Confining the equilibrium size of ¹A₁ in two electrons on four charges 1/3 (triangle with a tail)

Two electrons move in the continuum around fixed point charges: X(1), X(2) and X(3) form an equilateral triangle of side R, and X(4) is a distance R beyond X(3), on the line from the triangle's centre. In atomic units Ĥ = h₁ + h₂ + 1/r₁₂ + C/R, with h = −∇²/2 − (1/3)/r_X(1) − (1/3)/r_X(2) − (1/3)/r_X(3) − (1/3)/r_X(4). Here C/R is the centres' exact repulsion, so C is 4·(1/9)/1 + 2·(1/9)/1.932 ≈ 0.559. The point group is C2v, with X(1) at (0, 0.50, −0.68)R, X(2) at (0, −0.50, −0.68)R, X(3) at (0, 0, 0.18)R and X(4) at (0, 0, 1.18)R. E(R) is the lowest level in ¹A₁ (totally symmetric). Where is its minimum, with the shape held fixed?

Bounds are rounded outwards (lower ones down, upper ones up), C is rounded down in the bound for small R, and each chord's constant term comes from its rounded slope. Gaps and percentages come from the printed numbers, and the gaps are rounded up.

At each size, h is replaced by certified lower bounds on its levels, and 1/r₁₂ by the smaller (Q r₁₂ Q)⁻¹ on a set Q of orbital pairs. That is Bazley's lower bound on E, and it also gives a ρ below the next level. A normalized ψ of K correlated Gaussians gives the upper bound λ, with residual r = (Ĥ − λ)ψ. For a shift c that makes Ĥ + c positive, (Ĥ − E)(Ĥ − ρ)/(Ĥ + c) ≥ 0. This weighted form of Temple's inequality puts E within the gap μ(ρ + c)/(ρ − λ) of λ, for a certified μ ≥ ⟨r|(Ĥ + c)⁻¹|r⟩, rounded up far enough to cover the rounding of λ. An uncertified scan with a small basis locates the well and guides the choice of sizes. At R = 1.96, where ρ = −0.214 and c = 1.055:

K | λ | weighted gap
8 | −0.2832 | 0.00605·0.841/0.0692 ≤ 0.0736
16 | −0.2855 | 0.00153·0.841/0.0715 ≤ 0.0180
32 | −0.28609 | 0.000238·0.841/0.07209 ≤ 0.00278
64 | −0.286172 | 3.38×10⁻⁵·0.841/0.072172 ≤ 0.000394
128 | −0.2861831 | 4.35×10⁻⁶·0.841/0.0721831 ≤ 0.0000507
256 | −0.28618444 | 5.20×10⁻⁷·0.841/0.07218444 ≤ 0.00000606

The well's lowest upper bound is U = −0.28618444, at R = 1.96. Other sizes, each with its own c, can do with fewer Gaussians where they lie well above that:

R | Bazley | ρ | K | λ | weighted gap | best lower bound L | seconds
0.6 | 0.0288 | 0.165 | 8 | 0.0423 | 0.00560·1.803/0.1227 ≤ 0.0823 | 0.0288 | 18
1.3 | −0.2666 | −0.169 | 32 | −0.25989 | 0.000205·1.231/0.09089 ≤ 0.00278 | −0.26267 | 18
1.75 | −0.2896 | −0.208 | 128 | −0.2844844 | 3.85×10⁻⁶·1.063/0.0764844 ≤ 0.0000536 | −0.2845380 | 36
1.9 | −0.2909 | −0.212 | 256 | −0.28605981 | 4.49×10⁻⁷·0.854/0.07405981 ≤ 0.00000518 | −0.28606499 | 81
1.943 | −0.2908 | −0.214 | 256 | −0.28617404 | 4.90×10⁻⁷·0.839/0.07217404 ≤ 0.00000570 | −0.28617974 | 94
1.96 | −0.2911 | −0.214 | 256 | −0.28618444 | 5.20×10⁻⁷·0.841/0.07218444 ≤ 0.00000606 | −0.28619050 | 88
1.98 | −0.2910 | −0.215 | 256 | −0.28617306 | 5.23×10⁻⁷·0.843/0.07117306 ≤ 0.00000620 | −0.28617926 | 89
2.02 | −0.2910 | −0.216 | 256 | −0.28607828 | 5.09×10⁻⁷·0.828/0.07007828 ≤ 0.00000602 | −0.28608430 | 91
2.2 | −0.2890 | −0.218 | 128 | −0.2846646 | 4.81×10⁻⁶·0.788/0.0666646 ≤ 0.0000569 | −0.2847215 | 35
3 | −0.2717 | −0.216 | 64 | −0.268948 | 4.42×10⁻⁵·0.638/0.052948 ≤ 0.000533 | −0.269481 | 23
6.5 | −0.2029 | −0.178 | 8 | −0.1991 | 0.00552·0.346/0.0211 ≤ 0.0906 | −0.2029 | 16
14 | −0.1486 | −0.138 | 8 | −0.1468 | 0.00166·0.333/0.0088 ≤ 0.0629 | −0.1486 | 51

Scaling lengths by R turns R²Ĥ into a kinetic energy plus R times a fixed potential, so R²E is concave and lies above its chords. Between sizes a and b, R²(E − U) is therefore at least its own chord less |U|(R − a)(b − R). Give each size with L > U the reach w = R√((L − U)/|U|), rounded down. By Cauchy–Schwarz, E stays above U between two sizes whose reaches add up to more than the step between them:

R | L − U | w | w + next w, against the step
0.6 | 0.31498444 | 0.629 | 1.001 > 0.7
1.3 | 0.02351444 | 0.372 | 0.504 > 0.45
1.75 | 0.00164644 | 0.132 | 0.1708 > 0.15
1.9 | 0.00011945 | 0.0388 | 0.04667 > 0.043
1.943 | 0.00000470 | 0.00787 | —
1.96 | −0.00000606 | no reach | —
1.98 | 0.00000518 | 0.00842 | 0.04612 > 0.04
2.02 | 0.00010014 | 0.0377 | 0.1947 > 0.18
2.2 | 0.00146294 | 0.157 | 0.881 > 0.8
3 | 0.01670344 | 0.724 | 4.224 > 3.5
6.5 | 0.08328444 | 3.5 | 13.2 > 7.5
14 | 0.13758444 | 9.7 | —

For small R, uniting the centres and dropping the electrons' repulsion (1s², charge 4/3) gives E ≥ −16/9 + 0.5594/R, which is at least 0.08 up to R = 0.3. Its reach there is 0.339, and 0.968 > 0.3 joins it to R = 0.6. For large R, the lowest level of h is above −0.1291 at R = 14 and never falls on stretching (Lieb and Simon), so from there on E ≥ −0.2582 > U. Over all R, then, E is lowest between R = 1.943 and 1.98 (±0.94%). The chords there, rounded down to R²E ≥ 1.09457701 − 1.11939104R and 1.10632970 − 1.12538731R, keep E above −0.2861920 and −0.2861934, so that minimum is in [−0.2861934, −0.28618444]. The minimum is between 0.17507332 and 0.1750823 below separated centres with one 1s electron on a charge 1/3 and one 1s electron on another charge 1/3 (−1/18 − 1/18 = −1/9), a depth known to ±0.0026%. Other ways of breaking up, or of changing shape, may lie lower. Bazley's bounds alone first exceed U at R = 1.3 and 3, going outwards.